Proving the ground-state spin of a dimer of σ-, π- and δ-bonded ions with nine electrons as the crystal field varies

The cluster has eight orbitals and nine electrons, with model parameters in eV:
- ions A and B: orbitals σ, π, π′ and δ at ε = 0, with σ raised by 0.3; U = 2.5, J = 0.5
Each atom has Σ εᵢnᵢ + U Σ nᵢ↑nᵢ↓, plus Kanamori's (U − 5J/2)nᵢnⱼ − 2J Sᵢ·Sⱼ + J(c†ᵢ↑c†ᵢ↓cⱼ↓cⱼ↑ + h.c.) for each pair of its orbitals. The hopping −t Σσ (c†ᵢσ cⱼσ + h.c.) has t = 0.8 for A(σ)–B(σ); t = 0.4 for A(π)–B(π) and A(π′)–B(π′); t = 0.1 for A(δ)–B(δ).

Let H(λ) be this Hamiltonian with λ eV added to the levels of A(π′) and B(π′). E(S) is the finite model's lowest energy with nine electrons and total spin S. Which spin is lowest at each point of 2 ≤ λ ≤ 4?

Lower bounds are rounded down, intervals where the spin is proved are rounded inwards, and those that contain a crossing outwards. Percentages come from the printed intervals.

Values on a grid prove nothing in between, but each E is a minimum of functions linear in λ, and so is concave. It therefore lies above the chord through any two lower bounds, between their points, and below the straight line ⟨H(λ)⟩ of any one trial state, whose slope is that state's occupation of the raised orbitals. The lower bounds below come from verified Cholesky factorizations (the numbers of multiplets are 2352 for S = 1/2 and 1344 for S = 3/2; 14 s in all), and the lines from the lowest state at each point, rounded upwards.

λ | E(1/2) ≥ | line above E(1/2) | E(3/2) ≥ | line above E(3/2) | other spins ≥
2 | 22.8210 | 20.5748 + 1.1232λ | 22.6557 | 20.5808 + 1.0376λ | 22.8176
2.175 | 22.8412 | 22.6967 + 0.0665λ | 22.8369 | 20.5912 + 1.0326λ | 22.9984
2.5 | 22.8600 | 22.7327 + 0.051λ | 23.1712 | 20.6074 + 1.0256λ | 23.3321
4 | 22.9094 | 22.8243 + 0.0214λ | 23.2396 | 23.1567 + 0.0208λ | 24.8549

The lines above E(1/2) from λ = 2.5 and 4 meet at λ ≈ 3.095, at a height of 22.8905. The nearest rival chord, under E(3/2), is at 23.1983 there and clears both ends too, so S = 1/2 on that whole interval. Between λ = 2.175 and 2.5, the chord under E(1/2) minus the line 20.5912 + 1.0326λ above E(3/2) goes from 0.004095 to −0.3127, which gives S = 3/2 from 2.175 up to 2.17920. Between λ = 2.5 and 2.175, the chord under E(3/2) minus the line 22.7327 + 0.051λ above E(1/2) goes from 0.3110 to −0.006725, which gives S = 1/2 from 2.5 down to 2.182. The points were chosen one at a time, each near the middle of a long stretch that was still open. Using every interval's chords and the lines from its two ends, they decide this much:

point added | proved | share of the range left open
2 and 4 | S = 3/2 on (2, 2.16); S = 1/2 on (2.79, 4) | 32%
2.5 | S = 3/2 on (2, 2.171); S = 1/2 on (2.183, 4) | 0.60%
2.175 | S = 3/2 on (2, 2.1792); S = 1/2 on (2.17962, 4) | 0.021%

The quartet and the doublet cross somewhere in 2.17920 ≤ λ ≤ 2.17962. At λ = 2.175 their lines' slopes are 1.0326 and 0.0665, so raising λ favours the doublet.